A band-filling lower bound for the Hubbard model on the simple cubic lattice at n = 4/5

Spin-½ electrons move on an infinite three-dimensional lattice. The bond vectors, in the lattice basis, are (1,0,0), (0,1,0), (0,0,1). Each site has six bonds.

  H = −Σ_bonds t T_ij + Σ_sites U d_i,

with T_ij = Σ_σ (c†_iσ c_jσ + h.c.), n_i = n_i↑ + n_i↓ and d_i = n_i↑ n_i↓. Here t = 1 and U = 4. There are n = 4/5 electrons per site, and e is the ground-state energy per site. How well does Pauli's principle for the Hubbard operators bound e?

Bounds are rounded outwards (lower ones down, upper ones up). Gaps and percentages come from the printed numbers.

All sites are equivalent, so a ground state averaged over lattice symmetries and spin rotations has ⟨n_iσ⟩ = 2/5. Split c_σ into ξ_σ = c_σ(1 − n_−σ) and η_σ = c_σ n_−σ. Their mean anticommutators are 3/5 and 2/5, with no cross term. On a site Σ_σ η†η = 2d and ξ†η = 0, so for any μ and λ, H − μN is a quadratic form in (ξ, η). Each level ε of the hopping matrix gives it the block [[ε − μ, ε − λ], [ε − λ, ε − μ + 2]]. Since 0 ≤ A†A ≤ {A, A†} for any sum A of these operators, the matching block of occupations lies between 0 and diag(3/5, 2/5). Its least energy f is the sum of the negative eigenvalues of that diagonal matrix times the form's block. They solve E² − τE + D = 0, with τ the product's trace and D its determinant. With both spins,
  e ≥ 0.8μ + 2 avg f(ε),
where avg is the mean over the levels.

The band is ε = −2 cos k₁ − 2 cos k₂ − 2 cos k₃. Let w sum the products of t over the walks of j steps from the origin to each site. By j:
    1: 1 on (−1,0,0), (0,−1,0), (0,0,−1), (0,0,1), (0,1,0), (1,0,0). Σw² = 6.
    2: 6 on (0,0,0); 2 on (−1,−1,0), (−1,0,−1), (−1,0,1), (−1,1,0), (0,−1,−1), (0,−1,1), (0,1,−1), (0,1,1), (1,−1,0), (1,0,−1), (1,0,1), (1,1,0); 1 on (−2,0,0), (0,−2,0), (0,0,−2), (0,0,2), (0,2,0), (2,0,0). Σw² = 90.
    3: 15 on 6 sites; 6 on 8 sites; 3 on 24 sites; 1 on 6 sites. Σw² = 1860.
    4: 90 on (0,0,0); 48 on 12 sites; 28 on 6 sites; 12 on 24 sites; 6 on 12 sites; 4 on 24 sites; 1 on 6 sites. Σw² = 44730.
    5: 310 on 6 sites; 180 on 8 sites; 110 on 24 sites; 45 on 6 sites; 30 on 24 sites; 20 on 24 sites; 10 on 24 sites; 5 on 24 sites; 1 on 6 sites. Σw² = 1172556.
    6: 1860 on (0,0,0); 1200 on 12 sites; 795 on 6 sites; 480 on 24 sites; 300 on 12 sites; 210 on 24 sites; 90 on 8 sites; 66 on 6 sites; 60 on 48 sites; 30 on 24 sites; 20 on 12 sites; 15 on 24 sites; 6 on 24 sites; 1 on 6 sites. Σw² = 32496156.
The moment M_j = avg ε^j is (−1)^j w at the start, and M_2j = Σw². So M_2 = 6, M_4 = 90, M_6 = 1860 and M_8 = 44730, and odd ones vanish.

A site's |t| add up to 6, so x = ε/6 lies in [−1, 1], and any polynomial p(x) ≤ f there gives a bound. It suffices that p ≤ 0, p ≤ τ and p² − τp + D ≥ 0, which exact root isolation confirms. The mean of x^j is M_j/6^j, shown rounded where it is long.
  μ = 0.1, λ = −0.7: τ = ε + 0.7, D = 0.096ε − 0.1632, p = −3.493x² + 2.396x − 0.412, and 0.08 + 2(−0.412 − 3.493 × 1/6) gives e ≥ −1.9084.
  μ = 0.1, λ = −0.7: τ = ε + 0.7, D = 0.096ε − 0.1632, p = 1.945x⁴ + 0.428x³ − 4.339x² + 2.29x − 0.325, and 0.08 + 2(−0.325 − 4.339 × 1/6 + 1.945 × 5/72) gives e ≥ −1.7462.
  μ = 0, λ = −0.8: τ = ε + 0.8, D = 0.096ε − 0.1536, p = −3.567x⁶ − 1.815x⁵ + 5.98x⁴ + 2.223x³ − 5.295x² + 1.907x − 0.218, and 0 + 2(−0.218 − 5.295 × 1/6 + 5.98 × 5/72 − 3.567 × 0.039866) gives e ≥ −1.6549.
For the last, with each entry rounded from its exact value:
ε | τ | D | roots | f | p
−6 | −5.200 | −0.730 | −5.337, 0.137 | −5.337 | −5.415
−4.5 | −3.700 | −0.586 | −3.852, 0.152 | −3.852 | −3.877
−3 | −2.200 | −0.442 | −2.385, 0.185 | −2.385 | −2.398
−1.5 | −0.700 | −0.298 | −0.998, 0.298 | −0.998 | −1.036
0 | 0.800 | −0.154 | −0.160, 0.960 | −0.160 | −0.218
1.5 | 2.300 | −0.010 | −0.004, 2.304 | −0.004 | −0.017
3 | 3.800 | 0.134 | 0.036, 3.764 | 0 | −0.049
4.5 | 5.300 | 0.278 | 0.053, 5.247 | 0 | −0.002
6 | 6.800 | 0.422 | 0.063, 6.737 | 0 | −0.785

Upper bounds come from trial states. Uncorrelated sites, filled at random so as to minimize just the on-site terms, have energy 0. A Hartree–Fock state with no appreciable local spins and about equal densities on all sites gives e ≤ −1.2928. Separate rods holding 2/3 of the bonds, in matrix-product states of bond dimension 50, give e ≤ −1.0176. A gap is the distance from a lower bound to −1.2928, relative to the energy 1.2928 gained over the uncorrelated sites.

Higher degrees use longer walks:
highest degree allowed | μ | λ | lower bound | gap | seconds
2 | 0.1 | −0.7 | −1.9084 | 48% | 0.2
4 | 0.1 | −0.7 | −1.7462 | 35% | 0.2
6 | 0 | −0.8 | −1.6549 | 28% | 0.2
8 | −0.05 | −0.79 | −1.6218 | 25% | 0.3
12 | −0.14 | −0.89 | −1.5956 | 23% | 0.4
16 | −0.1 | −0.92 | −1.5862 | 23% | 0.6
24 | −0.09 | −0.89 | −1.5816 | 22% | 0.6

Bounding the two parts of H separately gives −1.9547 for the free band (at degree 24) and 0 for the on-site term, a gap of 51%. The table's last row closes 56% of that. With λ = μ, so that no multiple of ξ†η = 0 is added to H − μ Σ c†c, degree 24 gives −1.7734 in place of −1.5816.

Anderson's bound instead spreads one cell of H − μN over equivalent terms of an operator h on the sites 001 010 011 012 021 111, numbered from 1, and takes its lowest level over all particle numbers. Sites are named by position, so 100 is the site at (1,0,0). The best weights, at μ = 0.84, round to
  h = −3(T_13 + T_23 + T_34 + T_35 + T_36)/5 + 4 d_3 − 0.84 n_3.
With 0, 1, 2, … electrons the lowest levels are about 0.00, −1.83, −2.818, −2.818, −2.818, −2.818, −2.818, −2.818, −2.818, −2.818, −2.818, −1.33, 2.32. The proved minimum gives e ≥ −2.8182 + 0.84 × 0.8 = −2.1462.
Below, n varies, and new upper bounds are from mean-field states.
n | separate parts | degree 24 | cluster | upper bound
1/4 | −1.0147 | −0.9896 | −1.4561 | −0.9410
1/2 | −1.5856 | −1.4722 | −2.1357 | −1.3154
3/4 | −1.9156 | −1.6004 | −2.1808 | −1.3309
4/5 | −1.9547 | −1.5816 | −2.1462 | −1.2928
1 | −2.0252 | −1.3470 | −1.8636 | −1.0979
The cluster never beats the degree-24 bound here.

Result: −1.5816 ≤ e ≤ −1.2928, a gap of 22%. The lower bound comes from band filling at degree 24, by a separate certificate that is not shown.